Weighted clusters for the spin-1 Heisenberg model on a bond-depleted face-centred cubic lattice, J = (1, 1)

Spins 1 sit on an infinite face-centred cubic lattice with 1/6 of its bonds removed. Its 3D cell has two sites (A1, A2), and A2(1,0,0) is A2 shifted by (1,0,0) cells. Each cell's ten bonds form two symmetry classes:
class 1, J₁ = 1: A1–A2, A1–A2(1,0,0), A1–A2(0,−1,0), A1–A2(0,0,−1), A1–A2(1,−1,0), A1–A2(1,0,−1), A1–A2(0,−1,−1), A1–A2(1,−1,−1) (making a connected net)
class 2, J₂ = 1: A1–A1(1,0,0), A2–A2(0,1,0) (making chains)
H = Σ J Sᵢ·Sⱼ counts each bond once, with ħ = 1. Bound the ground-state energy per site, e.

Bounds are rounded outwards (lower ones down, upper ones up), and a tiny safety margin can shift even round values. Gaps and percentages come from the printed numbers.

Let c₁, c₂ be the means of ⟨S·S⟩ over each class. Then e = 4c₁ + c₂. Adding angular momenta shows 8c₁ ≥ −9 on an eight-arm star and 4c₁ + 2c₂ ≥ −4 on a tetrahedron (A1, A2, A1(−1,0,0), A2(0,−1,0)). Multiplying by 0.25 and 0.5 and summing gives e ≥ −4.2500.

Any state bounds e from above. These repeat a unit along the given cell vectors, perhaps with commuting or disjoint gates on top, so that interval arithmetic can evaluate them on the infinite lattice.
optimized unit | repeated by | e ≤
two unentangled spins | (1,0,0) (0,1,0) (0,0,1) | −3 + 10⁻⁶
two spins with 10 commuting gates exp(−iθSᶻSᶻ), one a bond, in local axes | (1,0,0) (0,1,0) (0,0,1) | −3.2948
one 10-site cluster | (1,2,0) (1,0,1) (1,−1,−1) | −3.1317
one 8-site cluster joined by two 3-site and one 2-site gate | (1,1,1) (1,1,−1) (0,2,0) | −3.1870

For Anderson's cluster bound, spread one cell's total couplings, 8 for c₁ and 2 for c₂, over the matching terms in a cluster, to make an operator W. Averaged over its symmetry copies, ⟨W⟩ = 2e in the ground state, so e ≥ λ/2 for its lowest eigenvalue λ. The weights can be tuned, and other terms added with weights that cancel over equivalent places, since neither changes that average. These are six of 41 clusters tried with tuned weights, each the best trade-off of bound and simplicity in its size range, except V, picked as a weaker contrast:
I, a triangle: A1, A2, A1(−1,0,0)
II, a triangle with two of its 20 neighbours: A1, A2, A1(−1,0,0), A1(0,1,0), A1(−1,1,0)
III, A1 with six of its ten neighbours: A1, A1(−1,0,0), A2(0,−1,−1), A2(0,0,−1), A2(0,−1,0), A2, A2(1,−1,−1)
IV, A1 with seven of its ten neighbours: A1, A1(−1,0,0), A2(0,−1,−1), A2(0,0,−1), A2(0,−1,0), A2, A1(1,0,0), A2(1,−1,−1)
V, a class-2 bond with six of its 14 neighbours: A1, A1(1,0,0), A1(−1,0,0), A1(2,0,0), A2(1,0,0), A2(1,−1,0), A2(1,0,−1), A2(1,−1,−1)
VI, a class-1 square with six of its 22 neighbours: A1, A2, A1(0,1,0), A2(0,0,−1), A1(−1,0,0), A1(−1,1,0), A2(0,1,0), A2(0,−1,0), A2(0,1,−1), A2(0,−1,−1)

The table has certified lower bounds on e, with the number of free weights in brackets. The gap is from a row's best bound to the best trial state's energy, relative to that energy's magnitude, 3.2948.
cluster | sites | bonds by class | equal weights | tuned weights | added pair terms | added four-site terms | gap | seconds
I | 3 | 2+1 | −5.0001 | none free | none free | not run | 52% | <0.1
II | 5 | 4+2 | −4.0001 | none free | none free | none free | 21% | <0.1
III | 7 | 9+3 | −3.8827 | −3.8039 (10) | −3.8024 (24) | −3.8017 (57) | 15% | 1
IV | 8 | 10+4 | −4.0950 | −3.8039 (12) | −3.8001 (36) | −3.8001 (126) | 15% | 39
V | 8 | 8+5 | −4.7266 | −4.0001 (2) | −4.0001 (4) | none free | 21% | 0.7
VI | 10 | 16+6 | −3.9478 | −3.8498 (2) | −3.8491 (6) | not run | 17% | 6
On IV, tuned weights close 36% of the gap from −4.0950, added pair terms 0.47% and added four-site terms none. The 7 sites of III beat the 8 of V by 0.1984.

Number the sites of III from 1 to 7. Each row's terms share its weight evenly.
for | terms | equal weight | mean in a ground state of that W | tuned weight
c₁ | 1–3 | 8/9 | −1.180 | 1.52
c₁ | 1–4 | 8/9 | −1.180 | 1.51
c₁ | 1–5 | 8/9 | −1.180 | 1.51
c₁ | 1–6 | 8/9 | −1.180 | 1.51
c₁ | 1–7 | 8/9 | −1.229 | 1.43
c₁ | 2–3 | 8/9 | −1.250 | 0.13
c₁ | 2–4 | 8/9 | −1.250 | 0.13
c₁ | 2–5 | 8/9 | −1.250 | 0.13
c₁ | 2–6 | 8/9 | −1.250 | 0.13
c₂ | 1–2 | 2/3 | 0.950 | 0.42
c₂ | 3–4 | 2/3 | 1.000 | 0.79
c₂ | 5–6 | 2/3 | 1.000 | 0.79
Equal weights let c₁ be −1.250 on 2–3 but −1.180 on the equivalent 1–3. Tuning gives these two terms the weights 0.13 and 1.5, and both means become −1.191 in a mixture of the tuned W's lowest states. For total Sᶻ = 1, 2, 3, 4, 5, W's lowest levels are −7.6079, −7.6079, −7.6079, −7.4608, −7.2502, and no other sector goes below the least of them. With these rounded weights, interval Cholesky factorization proves W ≥ −7.6079, so e ≥ −3.8040. The table's −3.8039 comes from a separate certificate, with the weights tuned to seven decimals.

That optimum still tells apart operators that the lattice makes equivalent. Added terms equalize the set below, the best of up to four tried, using two of the 14 further free weights.
added terms | mean beforehand | weight
(S·S)² on 1–2 | 1.017 | 0.41
(S·S)² on 3–4 | 1.000 | −0.21
(S·S)² on 5–6 | 1.000 | −0.2
The twelve earlier weights are now 1.53, 1.53, 1.53, 1.54, 1.47, 0.1, 0.1, 0.1, 0.1, 0.44, 0.78, 0.78. With this rounding, W ≥ −7.6050, so e ≥ −3.8025, a gain of 0.0015. The table's −3.8024 comes from a separate certificate, with all 24 free weights tuned to seven decimals.

The best lower bound is the table's entry for IV with added pair terms, whose certificate isn't printed. So −3.8001 ≤ e ≤ −3.2948, which is 0.2948 to 0.8001 below the unentangled state's −3.
uncertified mean | optimum of cluster IV | best trial state | difference × coefficient in e
c₁ | −1.2000 | −1.0631 | 0.5476
c₂ | 1.0000 | 0.9575 | −0.0425
The last column adds up to 0.5051, which differs from cluster IV's gap of 0.5053 owing to rounding.

Retuning cluster III, without added terms, at other values of J₂ gives these bounds, beside its uncertified means:
J₂ | e ≥ | c₁ | c₂
0.25 | −4.5501 | −1.20 | 1.00
0.5 | −4.3001 | −1.20 | 1.00
0.75 | −4.0501 | −1.20 | 1.00
1.25 | −3.5703 | −1.18 | 0.90
1.5 | −3.3585 | −1.12 | 0.75
2 | −4.0001 | 0.00 | −2.00
Used as a trial state at another J₂, the original ground state has energy e + (c₂)(J₂ − 1), which can't be below that row's bound. Since e ≤ −3.2948, J₂ = 1.5 gives c₂ ≥ (−3.3585 + 3.2948)/0.5 ≥ −0.128.